Staging in an intercalation compound, with V₁, V₂, V₃, V₄, W and μ

Each gallery of an infinite layered host is empty or full, n = 0 or 1. The energy is the sum over i of w = V₁nᵢ₋₁nᵢ + V₂nᵢ₋₂nᵢ + V₃nᵢ₋₃nᵢ + V₄nᵢ₋₄nᵢ + Wnᵢ₋₂nᵢ₋₁nᵢ − μnᵢ. Bound the least energy per gallery, E₀, over all sequences, for (V₁, V₂, V₃, V₄, W, μ) = (−2, −2, 1, 3, 1, 1), (4, −2, 3, 3, 1, 2) and (4, 5, 4, 1, 4, 15).

A sequence is a walk v → v′ on 16 states, the last four symbols, and w(x) is the cost of appending x. For any function u, u(v′) − u(v) telescopes, so E₀ ≥ min [w + u(v′) − u(v)] over all steps. Any cycle's mean cost is an upper bound, and the best u reaches the minimum mean cycle.

For (−2, −2, 1, 3, 1, 1), no step is cheaper than appending 1 to 0011, so E₀ ≥ −2 − 2 + 1 − 1 = −4. Howard's policy iteration chooses one step p from each state, at first the cheapest. It keeps the best cycle, reroutes the states that miss it, and solves u(v) = w − (cycle mean) + u(v′) along p. The next round takes the steps of least w + u(v′). The table gives each round's p, after rerouting, and its u.

v | w(0) | w(1) | p₁ | u₁ | p₂ | u₂
0000 | 0 | −1 | 1 | 0 | 1 | 0
0001 | 0 | −3 | 1 | −3/8 | 1 | −3/8
0010 | 0 | −3 | 1 | 2 | 1 | 2
0011 | 0 | −4 | 1 | 5/4 | 1 | 5/4
0100 | 0 | 0 | 0 | 11/4 | 0 | 11/4
0101 | 0 | −2 | 1 | 29/8 | 1 | 29/8
0110 | 0 | −2 | 1 | 39/8 | 0 | 33/8
0111 | 0 | −3 | 1 | 31/8 | 1 | 31/8
1000 | 0 | 2 | 0 | 11/8 | 0 | 11/8
1001 | 0 | 0 | 0 | 27/8 | 1 | 21/8
1010 | 0 | 0 | 0 | 33/8 | 0 | 33/8
1011 | 0 | −1 | 1 | 17/4 | 1 | 17/4
1100 | 0 | 3 | 0 | 11/4 | 0 | 11/4
1101 | 0 | 1 | 0 | 11/2 | 0 | 11/2
1110 | 0 | 1 | 0 | 33/8 | 0 | 33/8
1111 | 0 | 0 | 0 | 11/2 | 0 | 11/2

Gaps are relative to the full range of the energy per gallery, from the minimum to the maximum mean cycle, 17/8.
Round 1: repeating (11110000) gives E₀ ≤ −11/8. A worst step, 0110 → 1100, gives E₀ ≥ 11/4 − 39/8 = −17/8, a gap of 35%.
Round 2: repeating (11110000) gives E₀ ≤ −11/8. Take u = u₂. Then no excess Δ = w + u(v′) − u(v) + 11/8 is negative:

v | u | Δ(0) | Δ(1)
0000 | 0 | 11/8 | 0
0001 | −3/8 | 15/4 | 0
0010 | 2 | 17/8 | 0
0011 | 5/4 | 17/4 | 0
0100 | 11/4 | 0 | 5/4
0101 | 29/8 | 15/8 | 0
0110 | 33/8 | 0 | 3/4
0111 | 31/8 | 13/8 | 0
1000 | 11/8 | 0 | 13/8
1001 | 21/8 | 3/4 | 0
1010 | 33/8 | 0 | 7/8
1011 | 17/4 | 5/4 | 0
1100 | 11/4 | 0 | 17/4
1101 | 11/2 | 0 | 9/8
1110 | 33/8 | 0 | 15/4
1111 | 11/2 | 0 | 11/8

Δ vanishes along 1111 → 1110 → 1100 → 1000 → 0000 → 0001 → 0011 → 0111 → 1111, which repeats (00001111), with spacings 5, 1, 1 and 1, so E₀ = (3V₁ + 2V₂ + V₃ + 2W − 4μ)/8 = −11/8. No other cycle ties. A cheapest fault, …(00001111) 1 (00001111)…, pays 11/8 on 1111 → 1111. Now vary V₂ alone. As E₀ is concave, certificates at the crossings and limits (not shown) prove the whole table.

a ground state | E₀ | range
(1) | 2 + V₂ | V₂ ≤ −23/6
(00001111) | (2V₂ − 7)/8 | −23/6 ≤ V₂ ≤ 1/6
(0000111) | (V₂ − 6)/7 | 1/6 ≤ V₂ ≤ 4/3
(000011) | −2/3 | V₂ ≥ 4/3

For (4, −2, 3, 3, 1, 2), no step is cheaper than appending 1 to 0010, so E₀ ≥ −2 − 2 = −4.

v | w(0) | w(1) | p₁ | u₁ | p₂ | u₂ | p₃ | u₃
0000 | 0 | −2 | 1 | −9/2 | 1 | 0 | 1 | 0
0001 | 0 | 2 | 0 | −3 | 0 | 8/7 | 0 | 8/7
0010 | 0 | −4 | 1 | −7/2 | 1 | 2/7 | 1 | 2/7
0011 | 0 | 1 | 0 | 0 | 1 | 37/7 | 0 | 24/7
0100 | 0 | 1 | 0 | −7/2 | 0 | 12/7 | 0 | 12/7
0101 | 0 | 5 | 0 | 0 | 0 | 24/7 | 0 | 24/7
0110 | 0 | −1 | 1 | −1/2 | 0 | 18/7 | 0 | 18/7
0111 | 0 | 4 | 0 | −5/2 | 0 | 24/7 | 0 | 24/7
1000 | 0 | 1 | 0 | −4 | 0 | 6/7 | 0 | 6/7
1001 | 0 | 5 | 0 | −3 | 0 | 8/7 | 0 | 8/7
1010 | 0 | −1 | 1 | −1/2 | 0 | 18/7 | 0 | 18/7
1011 | 0 | 4 | 0 | 0 | 0 | 24/7 | 0 | 24/7
1100 | 0 | 4 | 0 | −7/2 | 0 | 12/7 | 0 | 12/7
1101 | 0 | 8 | 0 | 0 | 0 | 24/7 | 0 | 24/7
1110 | 0 | 2 | 0 | −3 | 0 | 18/7 | 0 | 18/7
1111 | 0 | 7 | 0 | −5/2 | 0 | 24/7 | 0 | 24/7

Gaps are relative to the full range, 55/7.
Round 1: repeating (01) gives E₀ ≤ −1/2. A worst step, 0110 → 1100, gives E₀ ≥ −7/2 + 1/2 = −3, a gap of 32%.
Round 2: repeating (1010000) gives E₀ ≤ −6/7. The worst step, 0011 → 0110, gives E₀ ≥ 18/7 − 37/7 = −19/7, a gap of 24%.
Round 3: repeating (1010000) gives E₀ ≤ −6/7. Take u = u₃. Then no excess Δ = w + u(v′) − u(v) + 6/7 is negative:

v | u | Δ(0) | Δ(1)
0000 | 0 | 6/7 | 0
0001 | 8/7 | 0 | 36/7
0010 | 2/7 | 16/7 | 0
0011 | 24/7 | 0 | 13/7
0100 | 12/7 | 0 | 9/7
0101 | 24/7 | 0 | 41/7
0110 | 18/7 | 0 | 5/7
0111 | 24/7 | 0 | 34/7
1000 | 6/7 | 0 | 15/7
1001 | 8/7 | 0 | 57/7
1010 | 18/7 | 0 | 5/7
1011 | 24/7 | 0 | 34/7
1100 | 12/7 | 0 | 30/7
1101 | 24/7 | 0 | 62/7
1110 | 18/7 | 0 | 26/7
1111 | 24/7 | 0 | 55/7

Δ vanishes along 0101 → 1010 → 0100 → 1000 → 0000 → 0001 → 0010 → 0101, which repeats (0000101), with spacings 5 and 2, so E₀ = (V₂ − 2μ)/7 = −6/7. No other cycle ties. A cheapest fault, …(0000101) 01 (0000101)…, pays 5/7 on 1010 → 0101. Now vary μ alone.

a ground state | E₀ | range
(0) | 0 | μ ≤ −1
(0000101) | (−2 − 2μ)/7 | −1 ≤ μ ≤ 11/3
(01) | (1 − μ)/2 | 11/3 ≤ μ ≤ 13
(01011) | (9 − 3μ)/5 | 13 ≤ μ ≤ 57/4
(0101111) | (24 − 5μ)/7 | 57/4 ≤ μ ≤ 39/2
(1) | 9 − μ | μ ≥ 39/2

For (4, 5, 4, 1, 4, 15), no step is cheaper than appending 1 to 0000, so E₀ ≥ −15.

v | w(0) | w(1) | p₁ | u₁ | p₂ | u₂ | p₃ | u₃ | p₄ | u₄
0000 | 0 | −15 | 1 | −19 | 1 | −10 | 1 | −10 | 1 | −10
0001 | 0 | −11 | 1 | −7 | 1 | 0 | 1 | 0 | 1 | 0
0010 | 0 | −10 | 1 | −9 | 0 | 1 | 0 | 0 | 1 | −1
0011 | 0 | −2 | 1 | 1 | 0 | 6 | 0 | 6 | 0 | 6
0100 | 0 | −11 | 1 | −14 | 0 | −4 | 1 | −5 | 1 | −5
0101 | 0 | −7 | 1 | −2 | 0 | 6 | 1 | 4 | 1 | 4
0110 | 0 | −6 | 1 | −4 | 0 | 1 | 0 | 1 | 0 | 1
0111 | 0 | 2 | 0 | 0 | 0 | 6 | 0 | 6 | 0 | 6
1000 | 0 | −14 | 1 | −18 | 1 | −9 | 1 | −9 | 1 | −9
1001 | 0 | −10 | 1 | −6 | 1 | 1 | 1 | 1 | 1 | 1
1010 | 0 | −9 | 1 | −8 | 0 | 1 | 0 | 0 | 0 | 0
1011 | 0 | −1 | 1 | 2 | 0 | 6 | 0 | 6 | 0 | 6
1100 | 0 | −10 | 1 | −13 | 0 | −4 | 0 | −4 | 0 | −4
1101 | 0 | −6 | 1 | −1 | 0 | 6 | 1 | 5 | 1 | 5
1110 | 0 | −5 | 1 | −3 | 0 | 1 | 0 | 1 | 0 | 1
1111 | 0 | 3 | 0 | 0 | 0 | 6 | 0 | 6 | 0 | 6

Gaps are relative to the full range, 8.
Round 1: repeating (0111) gives E₀ ≤ −3. The worst step, 1110 → 1100, gives E₀ ≥ −13 + 3 = −10, a gap of 88%.
Round 2: repeating (10001) gives E₀ ≤ −5. The worst step, 0101 → 1011, gives E₀ ≥ −7 + 6 − 6 = −7, a gap of 25%.
Round 3: repeating (10001) gives E₀ ≤ −5. The worst step, 0010 → 0101, gives E₀ ≥ −10 + 4 = −6, a gap of 13%.
Round 4: repeating (10001) gives E₀ ≤ −5. Take u = u₄. Then no excess Δ = w + u(v′) − u(v) + 5 is negative:

v | u | Δ(0) | Δ(1)
0000 | −10 | 5 | 0
0001 | 0 | 4 | 0
0010 | −1 | 1 | 0
0011 | 6 | 0 | 3
0100 | −5 | 1 | 0
0101 | 4 | 1 | 0
0110 | 1 | 0 | 3
0111 | 6 | 0 | 7
1000 | −9 | 4 | 0
1001 | 1 | 3 | 0
1010 | 0 | 0 | 0
1011 | 6 | 0 | 4
1100 | −4 | 0 | 0
1101 | 5 | 0 | 0
1110 | 1 | 0 | 4
1111 | 6 | 0 | 8

Δ vanishes along 0011 → 0110 → 1100 → 1001 → 0011, which repeats (0011), with spacings 3 and 1, so E₀ = (V₁ + V₃ + 2V₄ − 2μ)/4 = −5. Other cycles, such as (00011), have no excess either. In all, 7 steps on 6 states lie on such cycles. The largest eigenvalue of their adjacency matrix is the root 1.1673 of x⁵ − x − 1, whose logarithm, 0.155, is the residual entropy per gallery. Now vary μ alone.

a ground state | E₀ | range
(0) | 0 | μ ≤ 0
(00001) | −μ/5 | 0 ≤ μ ≤ 5
(00011) | (5 − 2μ)/5 | 5 ≤ μ ≤ 15
(0011) | (5 − μ)/2 | 15 ≤ μ ≤ 21
(011) | (18 − 2μ)/3 | 21 ≤ μ ≤ 27
(0111) | (33 − 3μ)/4 | 27 ≤ μ ≤ 35
(01111) | (50 − 4μ)/5 | 35 ≤ μ ≤ 40
(1) | 18 − μ | μ ≥ 40